Certifying the spin gap of a C₁₂H₁₀ hydrocarbon with one square and one pentagon in the Hubbard model

The molecule is C₁₂H₁₀, with the SMILES C=C1C=CC1=C1C(=C)C=CC1=C. Its 12 carbons, numbered in that order, have one π orbital each, and the 13 bonds are 1–2–…–8, 9–10–11–12, 2–5, 6–11 and 7–9. The Hamiltonian is H = −Σ tᵢⱼhᵢⱼ + U Σ nᵢ↑nᵢ↓, where hᵢⱼ = Σσ (c†ᵢσ cⱼσ + h.c.) hops along a bond. The hopping tᵢⱼ is 1.1 on 1–2, 3–4, 5–6, 7–8, 9–10 and 11–12, and 0.9 on the other bonds, with U = 3.

For 12 π electrons in this finite lattice model, E(S) is the lowest energy with total spin S. Which spin lies lowest, and by how much?

Bounds are rounded outwards (lower ones down, upper ones up). Gaps and percentages come from the rounded numbers.

The Hückel levels are −2.384, −1.969, −1.283, −0.974, −0.746, −0.414, 0.524, 0.573, 0.778, 1.766, 1.810 and 2.318, so 12 free electrons close a shell below a gap of 0.938. Atom by atom, the frontier orbitals are (0.02, 0.01, 0.37, 0.13, −0.39, −0.26, 0.18, 0.47, −0.23, −0.23, 0.18, 0.47) at −0.414 and (0.04, −0.02, −0.50, 0.25, 0.46, −0.41, −0.16, 0.34, 0.09, 0.09, −0.16, 0.34) at 0.524. The odd ring on atoms 6, 7, 9, 10 and 11 puts the graph outside Lieb's theorem. The table has the first four of the seven possible spins.

S | multiplets | free electrons | E(S) ≤ (Lanczos vector)
0 | 226,512 | −15.54 | −8.746
1 | 382,239 | −14.60 | −8.113
2 | 196,625 | −13.28 | −7.310
3 | 44,044 | −11.53 | −6.378

The trial states suggest Δ = E(1) − E(0) ≈ 0.633, but a positive lower bound on Δ needs a lower bound on E(1) above −8.746. We minimize ⟨H⟩ over moments for which ⟨A†B⟩ is a positive semidefinite matrix, and verify the dual solution in interval arithmetic. The sector enters as ⟨A†Z⟩ = 0 for Z = Σnᵢ − 12 and the total Sᶻ − S and S⁺, which annihilate a multiplet's top state. Moments are averaged over the symmetry (7↔11, 8↔12, 9↔10). Rung 0 draws A and B from 1, cᵢσ, nᵢ, nᵢ↑nᵢ↓, cᵢ↑cᵢ↓ and the spins Sᵢ, and each later rung adds a family, all together with adjoints, spin-rotated images and i ↔ j.

rung | added | moments | seconds | E(0) ≥ | E(1) ≥ | Δ ≥ | Δ ≤
0 | – | 309 and 564 | 0.4 | −15.537 | −14.562 | −5.816 | 7.424
1 | nᵢ↓cᵢ↑ on the 12 atoms | 432 and 810 | 0.6 | −9.488 | −9.117 | −0.371 | 1.375
2 | Sᶻᵢcⱼ↑ + S⁻ᵢcⱼ↓ on the 13 bonds | 916 and 1818 | 4.1 | −9.029 | −8.564 | 0.182 | 0.916
3 | Sᶻᵢcₖ↑ + S⁻ᵢcₖ↓ on the 17 pairs i, k two bonds apart | 1935 and 4078 | 32 | −8.880 | −8.440 | 0.306 | 0.767

Rung 2 is the first to prove Δ > 0, and the last bracket is 73% as wide as the expected gap. For the other spins, rung 1 without the condition on S⁺ gives E(S) ≥ −8.280 for all S ≥ 2. So the ground state is a singlet, and these bounds put every other spin at least 0.306 higher. The differences of each rung's two lower bounds, 0.371, 0.465 and 0.440 from rung 1 on, are only estimates. At rung 2, a rotation-invariant mixture with only ⟨S²⟩ ≥ 2 has 916 moments and gives E(1) ≥ −9.043, a loss of 0.479. Keeping Sᶻ = 1 but dropping the condition on S⁺ gives −8.570, a loss of 0.006.

Some uncertified moments at rung 3, beside the symmetry-averaged trial states', are:

moment | S = 0, optimum | S = 0, trial | S = 1, optimum | S = 1, trial
⟨Sᶻ₁⟩ | 0.000 | 0.000 | 0.076 | 0.083
⟨Sᶻ₂⟩ | 0.000 | 0.000 | 0.001 | −0.017
⟨Sᶻ₃⟩ | 0.000 | 0.000 | 0.147 | 0.241
⟨Sᶻ₄⟩ | 0.000 | 0.000 | 0.041 | 0.018
⟨Sᶻ₅⟩ | 0.000 | 0.000 | 0.114 | 0.201
⟨Sᶻ₆⟩ | 0.000 | 0.000 | 0.088 | 0.172
⟨Sᶻ₇⟩ | 0.000 | 0.000 | 0.004 | −0.021
⟨Sᶻ₈⟩ | 0.000 | 0.000 | 0.195 | 0.173
⟨h₁₂⟩ | 1.511 | 1.537 | 1.412 | 1.437
⟨h₂₃⟩ | 0.579 | 0.556 | 0.639 | 0.588
⟨h₂₅⟩ | 0.546 | 0.511 | 0.594 | 0.587
⟨h₃₄⟩ | 1.413 | 1.463 | 1.184 | 1.067
⟨h₄₅⟩ | 0.655 | 0.598 | 0.793 | 0.904
⟨h₅₆⟩ | 1.363 | 1.409 | 1.081 | 0.752
⟨h₆₇⟩ | 0.656 | 0.600 | 0.772 | 0.832
⟨h₇₈⟩ | 1.445 | 1.496 | 1.215 | 1.306
electrons per orbital at −0.414 | 1.692 | 1.738 | 1.266 | 1.213
electrons per orbital at 0.524 | 0.263 | 0.232 | 0.587 | 0.849
electrons per orbital at 0.573 | 0.237 | 0.227 | 0.452 | 0.247
electrons per orbital at 0.778 | 0.207 | 0.203 | 0.280 | 0.304

For other values of U the first rungs give these lower bounds on Δ.

U | E(0) ≤ | E(1) ≤ | difference | rung 1 | rung 2
1 | −12.791 | −11.964 | 0.827 | 0.488 | 0.669
2 | −10.538 | −9.806 | 0.732 | 0.000 | 0.397
4 | −7.354 | −6.815 | 0.539 | −0.614 | 0.032
8 | −4.270 | −3.968 | 0.302 | −0.825 | −0.155
16 | −2.240 | −2.088 | 0.152 | −0.572 | −0.119